Dicke model of 5 + 5 qubits with a diamagnetic term

Qubits with Pauli matrices X, Y, Z form groups of N = 5 and 5, and Σₛ sums over group s. They couple to an untruncated mode through q = a + a† and yₛ = ΣₛXᵢ/√Nₛ. In units of a's quantum,
H = a†a + 0.25Σ₁Zᵢ + 2Σ₂Zᵢ + 0.25q² + 0.5qy₁ + 0.3qy₂.
Enclose the ground energy E over all spin sectors, and ⟨q²⟩.

Bounds are rounded outwards (lower ones down, upper ones up), and product states' energies are rounded up. Gaps come from the printed numbers.

With |A|² = A†A, a†a = |a − a†|²/4 + q²/4 − 1/2, so the commuting coordinates x = (q, y₁, y₂) have the potential xᵀKx/4, with K = [2, 1, 0.6; 1, 0, 0; 0.6, 0, 0]. The qubits' splittings are Δ = 0.5, 4. If each group were an oscillator (Holstein–Primakoff), the squared frequencies would be the eigenvalues of diag(1, 0.5, 4)(K + diag(0, 0.5, 4)), so z³ − 18.25z² + 34.56z + 0.36 = 0 and z ≈ −0.0104, 2.16, 16.1. A negative root means that ⟨X⟩ = 0 is unstable at large N, so there is no estimate. A product state with ⟨X⟩ = 0.297, 0.023, and each mode in its best Gaussian state, gives E ≤ −11.0442. Ritz's method on 1116 permutation-symmetric states about ⟨X⟩ = 0 gives E ≤ −11.1882, a gain of C ≈ 0.144.

From below, subtract |A|²/4 for one operator A on each mode and each qubit, as if the ground state were a Gaussian in x.
For a: A = (a − a†) + 1.343q + 0.606y₁ + 0.113y₂. Its commutator leaves (1.343 − 1)/2 = 0.1715.
For a qubit of group 1: A = −icY + 0.794(X − y₁/√5) + (0.378q + 0.511y₁ − 0.01y₂)/√5. Its own X has the weight 0.794 + (0.511 − 0.794)/5 = 0.7374, so c = 0.5/0.7374 ≈ 0.67806 makes the commutator supply 0.25Z. In the sum over the group, Σ(X − y/√N)² = N − y² and its cross terms cancel, so the group costs 5(c² + 0.794²)/4 ≤ 1.3628.
For a qubit of group 2: A = −icY + 2.003(X − y₂/√5) + (0.226q − 0.032y₁ + 1.999y₂)/√5. Its own X has the weight 2.003 + (1.999 − 2.003)/5 = 2.0022, so c = 4/2.0022 ≈ 1.9978, and the cost is 5(c² + 2.003²)/4 ≤ 10.0041.
Let W's rows be the linear forms in x that end each A. What is left of K is
K + diag(0, 0.794², 2.003²) − WᵀW = [0.002391, 0.000216, 0.000247; 0.000216, 0.001055, 0.0006; 0.000247, 0.0006, 0.003139].
That is positive semidefinite, with the nonzero pivots 0.0024, 0.0010, 0.0028, so E ≥ 0.1715 − 1.3628 − 10.0041 = −11.1954.

With more digits, and with parts of W left out:
restriction | lower bound | gap/C | time
no x in the mode's A (adiabatic) | −11.752 | 3.9 | 10 ms
W diagonal | −12.007 | 5.7 | 10 ms
no q in the qubits' A | −11.260 | 0.50 | 20 ms
no y in the mode's A | −11.473 | 2.0 | 20 ms
no restriction | −11.1934 | 0.036 | 10 ms

Re-optimized squares give H + 0.05q² ≥ −11.1404 and H − 0.05q² ≥ −11.2553. Subtracting E ≤ −11.1882 and dividing shows 0.956 ≤ ⟨q²⟩ ≤ 1.342 in the ground state, where a's vacuum has 1.

With one thing changed, and C taken afresh in each row:
change | product state's ⟨X⟩ | its energy | oscillator estimate | E | gap/C
mode–qubit couplings × 0.25 | 0, 0 | −11.0428932 | −11.0495260 | [−11.0495069, −11.0495038] | 4.7e-4
× 0.5 | 0, 0 | −11.042893 | −11.071186 | [−11.070767, −11.070713] | 0.0019
× 0.75 | 0, 0 | −11.04289 | −11.11625 | [−11.11243, −11.11187] | 0.0081
× 1.5 | 0.916, 0.169 | −11.606 | unstable | [−11.746, −11.681] | 0.87
× 2 | 0.978, 0.333 | −12.950 | unstable | [−13.063, −13.003] | 1.1
each N × 4 | 0.297, 0.023 | −44.7981 | unstable | [−44.9763, −44.9678] | 0.050
each N × 20 | 0.297, 0.023 | −224.819 | unstable | [−225.021, −225.003] | 0.098